Order of two Bloch levels at A in a hexagonal lattice with space group P321

A particle in the infinite continuum has H = −∇² + V, with

V = −0.3 C₁ − 0.1 C₂ − 0.1 C₃
C₁ = cos z
C₂ = cos(x + z) + cos(y − z) + cos(x − y − z)
C₃ = sin(2x − y) − sin(x − 2y) − sin(x + y)

The coordinates are the phases bᵢ·r of the cell's reciprocal basis, so ∇² = ∂x² + ∂x∂y + ∂y² + 0.5∂z², with energies in units of ħ²b₁²/2m. Reciprocal vectors G = (h, j, l) have integer entries, and |G|² = h² + hj + j² + 0.5l².

At Bloch vector k = (0, 0, 1/2), sector A is even under (x, y, z) → (−x + y, −x, z), and odd under (−x, −x + y, −z). Sector B is even under (−x, −x + y, −z) and (−x + y, −x, z). Bound their lowest levels, E_A and E_B, and Δ = E_B − E_A.

Bounds are rounded outwards (lower ones down, upper ones up). Percentages, and bounds on Δ for this V, come from the printed numbers.

Term by term V ≥ −(0.3×1 + 0.1×3 + 0.1×3) = −0.9, and subdividing the cell proves V ≥ v = −0.601.

Sector A has symmetrized waves of kinetic energy 0.125, 1.125, 1.125, …, of which nine are needed.

function | kinetic energy t | mean square
f₁ = sin(z/2) | 0.125 | 1/2
f₂ = sin(x + z/2) − sin(y − z/2) − sin(x − y − z/2) | 1.125 | 3/2
f₃ = sin(x − z/2) − sin(y + z/2) − sin(x − y + z/2) | 1.125 | 3/2
f₄ = sin(3z/2) | 1.125 | 1/2
f₅ = sin(x + 3z/2) − sin(y − 3z/2) − sin(x − y − 3z/2) | 2.125 | 3/2
f₆ = [sin(2x − y) − sin(x − 2y) − sin(x + y)] sin(z/2) | 3.125 | 3/4
f₇ = sin(5z/2) | 3.125 | 1/2
f₈ = [sin(2x − y) − sin(x − 2y) − sin(x + y)] sin(3z/2) | 4.125 | 3/4
f₉ = sin(x + 5z/2) − sin(y − 5z/2) − sin(x − y − 5z/2) | 4.125 | 3/2

C₁f₁ = −(1/2) f₁ + (1/2) f₄
C₂f₁ = −(1/2) f₂ + (1/2) f₅
C₃f₁ = f₆
Vf₁ = 0.15 f₁ + 0.05 f₂ − 0.15 f₄ − 0.05 f₅ − 0.1 f₆
C₁f₄ = (1/2) f₁ + (1/2) f₇
C₂f₄ = −(1/2) f₃ + (1/2) f₉
C₃f₄ = f₈
Vf₄ = −0.15 f₁ + 0.05 f₃ − 0.15 f₇ − 0.1 f₈ − 0.05 f₉

So f₁ has energy θ = 0.125 + 0.15 = 0.275, and squared couplings (after normalization) w₂ = 0.05²×3 = 0.0075, w₄ = 0.15² = 0.0225, w₅ = 0.05²×3 = 0.0075 and w₆ = 0.1²×(3/2) = 0.015. Orthogonal to f₁ and f₄, H ≥ t + v ≥ 1.125 − 0.601 = 0.524. So E = 0.2128 is a lower bound if the Schur complement of H − E on f₁ and f₄ is nonnegative. Each other function lowers that by at most the product of its couplings over t + v − E, which leaves 1/2 × [[a, b], [b, c]], with
a = 0.0622 − 0.0075/0.3112 − 0.0075/1.3112 − 0.015/2.3112 ≥ 0.02588
c = 0.9122 − 0.0075/0.3112 − 0.0225/2.3112 − 0.0225/3.3112 ≥ 0.87156
b = −0.15
As a > 0 and ac ≥ b², E_A ≥ 0.2128. From above, f₁ + u f₄ has energy (0.275 − 0.3 u + 1.125 u²)/(1 + u²), and u = 0.17 gives E_A ≤ 0.2494.

Sector B starts at t = 0.125, 1.125, 1.125, …, of which nine are needed.

function | t | mean square
g₁ = cos(z/2) | 0.125 | 1/2
g₂ = cos(x + z/2) + cos(y − z/2) + cos(x − y − z/2) | 1.125 | 3/2
g₃ = cos(x − z/2) + cos(y + z/2) + cos(x − y + z/2) | 1.125 | 3/2
g₄ = cos(3z/2) | 1.125 | 1/2
g₅ = cos(x + 3z/2) + cos(y − 3z/2) + cos(x − y − 3z/2) | 2.125 | 3/2
g₆ = [sin(2x − y) − sin(x − 2y) − sin(x + y)] cos(z/2) | 3.125 | 3/4
g₇ = cos(5z/2) | 3.125 | 1/2
g₈ = [sin(2x − y) − sin(x − 2y) − sin(x + y)] cos(3z/2) | 4.125 | 3/4
g₉ = cos(x + 5z/2) + cos(y − 5z/2) + cos(x − y − 5z/2) | 4.125 | 3/2

C₁g₁ = (1/2) g₁ + (1/2) g₄
C₂g₁ = (1/2) g₂ + (1/2) g₅
C₃g₁ = g₆
Vg₁ = −0.15 g₁ − 0.05 g₂ − 0.15 g₄ − 0.05 g₅ − 0.1 g₆
C₁g₄ = (1/2) g₁ + (1/2) g₇
C₂g₄ = (1/2) g₃ + (1/2) g₉
C₃g₄ = g₈
Vg₄ = −0.15 g₁ − 0.05 g₃ − 0.15 g₇ − 0.1 g₈ − 0.05 g₉

Here θ = 0.125 − 0.15 = −0.025, and w₂ = 0.05²×3 = 0.0075, w₄ = 0.15² = 0.0225, w₅ = 0.05²×3 = 0.0075 and w₆ = 0.1²×(3/2) = 0.015. Keeping g₁ and g₄, with E = −0.0676 below 1.125 − 0.601:
a = 0.0426 − 0.0075/0.5916 − 0.0075/1.5916 − 0.015/2.5916 ≥ 0.01942
c = 1.1926 − 0.0075/0.5916 − 0.0225/2.5916 − 0.0225/3.5916 ≥ 1.16497
b = −0.15
As a > 0 and ac ≥ b², E_B ≥ −0.0676. From above, g₁ + u g₄ has energy (−0.025 − 0.3 u + 1.125 u²)/(1 + u²), and u = 0.13 gives E_B ≤ −0.0442.

So far −0.317 ≤ Δ ≤ −0.257, which already puts B lower. Now let P project on a sector's n functions of least kinetic energy, listed above or not. Ritz's upper bound ignores the rest. Schur's lower bound keeps the couplings to them, but lowers V to −0.601 among them. Aronszajn's lowers W = V + 0.601 ≥ 0 to WP(PWP)⁻¹PW, and also bounds the second level, which Temple's inequality needs.

sector | n | Ritz (upper) | Schur | Aronszajn | Temple | (upper − best lower)/splitting | time
A | 1 | 0.275 | 0.176 | 0.186 | 0.064 | 30% | 5 ms
A | 4 | 0.241 | 0.229 | 0.229 | 0.212 | 4.1% | 6 ms
A | 9 | 0.23260 | 0.23222 | 0.23223 | 0.23091 | 0.13% | 10 ms
A | 20 | 0.232298 | 0.232278 | 0.232278 | 0.232129 | 0.0068% | 9 ms
A | 45 | 0.23228073 | 0.23228036 | 0.23228036 | 0.23227529 | 0.00013% | 9 ms
B | 1 | −0.025 | −0.085 | −0.079 | −0.121 | 18% | 4 ms
B | 4 | −0.050 | −0.063 | −0.063 | −0.079 | 4.4% | 4 ms
B | 9 | −0.06032 | −0.06058 | −0.06057 | −0.06134 | 0.085% | 4 ms
B | 20 | −0.060523 | −0.060541 | −0.060541 | −0.060652 | 0.0061% | 5 ms
B | 45 | −0.06053923 | −0.06053960 | −0.06053960 | −0.06054369 | 0.00013% | 8 ms

Hence −0.29282033 ≤ Δ ≤ −0.29281959, and B is lower. Among all the levels at this k (uncertified), E_A is band 2 and E_B is band 1.

First-order perturbation theory gives Δ = −0.3. Second order gives 0.275 − 0.03/1 − 0.0075/2 − 0.015/3 ≈ 0.2363 for A, which is provably too high, by about 1.4% of |Δ|. For B it gives −0.025 − 0.03/1 − 0.0075/2 − 0.015/3 ≈ −0.0638, which is provably too low, by about 1.1% of |Δ|.

By Hellmann–Feynman, ⟨C⟩ is a level's slope in that term's amplitude. The means in the converged states are uncertified, and the last column is proved.

term | mean in f₁ | in state A | in g₁ | in state B | Δ without the term
C₁ | −1/2 | −0.31 | 1/2 | 0.62 | [−0.000001, 0.000001]
C₂ | 0 | 0.23 | 0 | 0.22 | [−0.294, −0.293]
C₃ | 0 | 0.10 | 0 | 0.10 | [−0.293, −0.292]